A particle in an undecomino

· A B C
D E F ·
G H I ·
J K · ·

A to K are unit squares. Bound the lowest eigenvalue λ of the continuum −∇² in the lettered region, with ψ = 0 on its walls. Which shared edges matter most to the lower bound?

Bounds are rounded outwards (lower ones down, upper ones up). Gaps and losses come from the printed bounds.

Enlarging the region lowers λ, so the enclosing 4×4 box gives λ ≥ π²(1/16 + 1/16) ≥ 1.233. Rounding it into a disc of the same area 11 also lowers it (Faber–Krahn), so λ ≥ 2.4048²π/11 ≥ 1.651. Along a wall-to-wall chord of length ℓ, the kinetic energy is at least π²/ℓ² per unit probability. Summed over the axis-parallel chords through a point, 1/ℓ² is 1/16 + 1/9 = 25/144 in A, E and H; 1/9 + 1/9 = 2/9 in B, D, F, G and I; 1/16 + 1/4 = 5/16 in K; 1/9 + 1/4 = 13/36 in J; 1/9 + 1 = 10/9 in C. So λ ≥ 25π²/144 ≥ 1.713.

The inscribed 2×3 rectangle ABEFHI gives λ ≤ 13π²/36 ≤ 3.565. A better trial state mixes the normalized ground states of four rectangles, each extended by zero: u₁ on ABEFHI (2×3, level 3.565), u₂ on DEFGHI (3×2, level 3.565), u₃ on DEGHJK (2×3, level 3.565) and u₄ on AEHK (1×4, level 10.49). Where they overlap, (∫uᵢuⱼ, ∫∇uᵢ·∇uⱼ) is (0.656, 1.44) for u₁u₂ and u₂u₃; (0.193, −0.458) for u₁u₃; (0.535, 1.64) for u₁u₄ and u₃u₄; (0.608, 1.04) for u₂u₄. These are rounded to the safe side, and ψ = 10u₁ + 4u₂ + 10u₃ − u₄ has ∫ψ² ≥ 334.296 and ∫|∇ψ|² ≤ 845.41, so λ ≤ 2.529.

Hersch's method gives each shared edge its own number p, and adds p∫ψ² over that edge to the energy on one side and −p∫ψ² on the other, which changes nothing in total. Each square then separates into intervals with these Robin coefficients at their ends (∞ at walls), and λ is at least the lowest square's level. The table gives each interval's two coefficients and its ground state, with rounded constants and coordinates measured within the square, and adds up the exact levels, each rounded down.

square | x ends: ground state | y ends: ground state | level ≥
A | (∞, 0.34): sin(1.76x) | (−1.3, ∞): sinh(0.978(1−y)) | 3.102 − 0.956 = 2.146
B | (−0.34, 2.8): sin(0.899(1−x) + 0.31) | (−0.5, ∞): sin(1.17(1−y)) | 0.807 + 1.358 = 2.165
C | (−2.8, ∞): sinh(2.78(1−x)) | (∞, ∞): sin(πy) | −7.720 + 9.869 = 2.149
D | (∞, −1.02): sinh(0.245x) | (−0.12, ∞): sin(1.49(1−y)) | −0.061 + 2.221 = 2.160
E | (1.02, 0.42): cos(1.11x − 0.74) | (0.03, 1.3): cos(0.964y − 0.031) | 1.225 + 0.929 = 2.154
F | (−0.42, ∞): sin(1.25(1−x)) | (0.15, 0.5): cos(0.769y − 0.19) | 1.551 + 0.591 = 2.142
G | (∞, −0.49): sin(1.18x) | (0.79, 0.12): cos(0.872y − 0.74) | 1.382 + 0.761 = 2.143
H | (0.49, 1): cos(1.13x − 0.41) | (1.34, −0.03): cos(0.931y − 0.96) | 1.281 + 0.867 = 2.148
I | (−1, ∞): (1−x) | (∞, −0.15): sin(1.47y) | 2.158
J | (∞, −0.42): sin(1.25x) | (∞, −0.79): sin(0.777y) | 1.551 + 0.604 = 2.155
K | (0.42, ∞): sin(1.80(1−x)) | (∞, −1.34): sinh(1.05y) | 3.240 − 1.093 = 2.147

Hence λ ≥ 2.142, set by F. Subdividing tightens this. Each row below uses the optimal p on its grid for the lower bound, and Rayleigh–Ritz with piecewise biquadratic functions for the upper one. Graded parts grow as 1:3:5:… from both ends.

parts per side | numbers p | functions | lower | upper | gap/upper | time
1 | 14 | 29 | 2.151 | 2.340 | 8.1% | 9 ms
2 equal | 72 | 145 | 2.223 | 2.320 | 4.2% | 20 ms
4 equal | 320 | 641 | 2.267 | 2.312 | 1.9% | 40 ms
8 equal | 1344 | 2689 | 2.289 | 2.309 | 0.87% | 0.1 s
8 graded | 1344 | 2689 | 2.296 | 2.307 | 0.48% | 0.1 s
16 graded | 5504 | 11009 | 2.3036 | 2.3067 | 0.13% | 0.7 s

The certificate's 2.142 closes 72% of the gap between the chords' 1.713 and the upper bound 2.3067.

The undivided squares give 2.151 with optimal p. Here one edge at a time is held at p = 0, a plain Neumann cut, and the others are re-optimized.

edge | size of its best p | λ ≥ | loss
A–E | 1.30 | 1.898 | 0.253
H–K | 1.34 | 1.903 | 0.248
D–E | 1.02 | 1.930 | 0.221
H–I | 1.00 | 1.939 | 0.212
G–H | 0.49 | 2.064 | 0.087
E–F | 0.42 | 2.078 | 0.073
B–C | 2.80 | 2.092 | 0.059
G–J | 0.78 | 2.105 | 0.046
B–F | 0.51 | 2.121 | 0.030
J–K | 0.43 | 2.139 | 0.012
A–B | 0.34 | 2.142 | 0.009
F–I | 0.16 | 2.147 | 0.004
D–G | 0.12 | 2.148 | 0.003
E–H | 0.03 | 2.150 | 0.001

The largest p, 2.80 at B–C, isn't the most needed: its two squares hold 2.9% of the best trial state, and those of A–E hold 31%.